The second gap of the optical superlattice −2 cos 4x − 3 cos 6x

An atom on the infinite line has H = −d²/dx² + V with V = −2 cos 4x − 3 cos 6x, of period π, in recoil units. Bound the gap between bands 2 and 3.

Bounds are rounded outwards (lower ones down, upper ones up). Percentages, and bounds on the gap for this V, come from the printed numbers.

V is even, so by Floquet theory gap n lies between the levels aₙ and bₙ that grow out of cos nx and sin nx. Here they are a₂ and b₂, of period π. Adding the amplitudes gives V ≥ v = −5.

a₂ is the second level among 1, cos 2x, cos 4x, …, where
V × 1 = −2 cos 4x − 3 cos 6x
V cos 2x = −cos 2x − 1.5 cos 4x − cos 6x − 1.5 cos 8x
V cos 4x = −1 − 1.5 cos 2x − cos 8x − 1.5 cos 10x
Twice the mean of f(H − E)g, for f and g up to cos 4x, is the matrix

  [−2E, 0, −2]
  [0, 3 − E, −1.5]
  [−2, −1.5, 16 − E]

At E = 2.84 its pivots in Gaussian elimination (exact in sign) are −5.68, 0.160 and −0.198. As two are negative, min–max gives a₂ < 2.84. On the omitted waves H − E ≥ q² + v − E, where q ≥ 6 is the wave number. So the Schur complement is at least the matrix minus Σ uuᵀ/(q² + v − E), with u each wave's column of couplings. For the lower bound take E = 2.76:

omitted | u | denominator
cos 6x | (−3, −1, 0) | 36 − 5 − 2.76 = 28.24
cos 8x | (0, −1.5, −1) | 64 − 5 − 2.76 = 56.24
cos 10x | (0, 0, −1.5) | 100 − 5 − 2.76 = 92.24

The entries that change are
(1, 1): −5.52 − 9/28.24 ≈ −5.83870
(1, 2): 0 − 3/28.24 ≈ −0.10623
(2, 2): 0.24 − 1/28.24 − 2.25/56.24 ≈ 0.16458
(2, 3): −1.5 − 1.5/56.24 ≈ −1.52667
(3, 3): 13.24 − 1/56.24 − 2.25/92.24 ≈ 13.19783

The pivots become −5.84, 0.167 and 0.545. As only one is negative, a₂ ≥ 2.76.

b₂ is the lowest level among sin 2x, sin 4x, sin 6x, …, where
V sin 2x = sin 2x + 1.5 sin 4x − sin 6x − 1.5 sin 8x
V sin 4x = 1.5 sin 2x − sin 8x − 1.5 sin 10x
V sin 6x = −sin 2x − sin 10x − 1.5 sin 12x
Up to sin 6x the matrix is

  [5 − E, 1.5, −1]
  [1.5, 16 − E, 0]
  [−1, 0, 36 − E]

At E = 4.77 its pivots are 0.230, 1.45 and −2.50. As one is negative, b₂ < 4.77. For the lower bound take E = 4.73:

omitted | u | denominator
sin 8x | (−1.5, −1, 0) | 64 − 5 − 4.73 = 54.27
sin 10x | (0, −1.5, −1) | 100 − 5 − 4.73 = 90.27
sin 12x | (0, 0, −1.5) | 144 − 5 − 4.73 = 134.27

The entries that change are
(1, 1): 0.27 − 2.25/54.27 ≈ 0.22854
(1, 2): 1.5 − 1.5/54.27 ≈ 1.47236
(2, 2): 11.27 − 1/54.27 − 2.25/90.27 ≈ 11.22665
(2, 3): 0 − 1.5/90.27 ≈ −0.01662
(3, 3): 31.27 − 1/90.27 − 2.25/134.27 ≈ 31.24216

The pivots become 0.229, 1.74 and 3.15. As none is negative, b₂ ≥ 4.73.

So 1.89 ≤ b₂ − a₂ ≤ 2.01. With other numbers of waves in each sector:

waves | a₂ | b₂ | uncertainty/gap | time
2 | [2.68, 3.01] | [4.727, 4.800] | 21% | 2 ms
3 | [2.766, 2.838] | [4.733, 4.768] | 5.5% | 2 ms
4 | [2.769, 2.816] | [4.73634, 4.73668] | 2.4% | 2 ms
5 | [2.77364, 2.77406] | [4.736356, 4.736399] | 0.024% | 2 ms
6 | [2.773666, 2.773705] | [4.7363575, 4.7363633] | 0.0023% | 2 ms
7 | [2.7736671, 2.7736761] | [4.73635770, 4.73635773] | 0.00046% | 2 ms

The gap therefore lies in [1.96268160, 1.96269063].

Perturbatively, a₂ − b₂ is about twice the amplitude for scattering from wave number −2 to 2. Keeping only forward steps:
−2 → 2: −1
Twice that is about −2.00, which is 1.02 times the true value.

Changing one amplitude:

amplitude of cos 6x | a₂ − b₂
3 | [−1.97, −1.96]
0 | [−2.00, −1.99]
−1.5 | [−1.99, −1.98]
−3 | [−1.97, −1.96]
−6 | [−1.87, −1.86]
−9 | [−1.75, −1.74]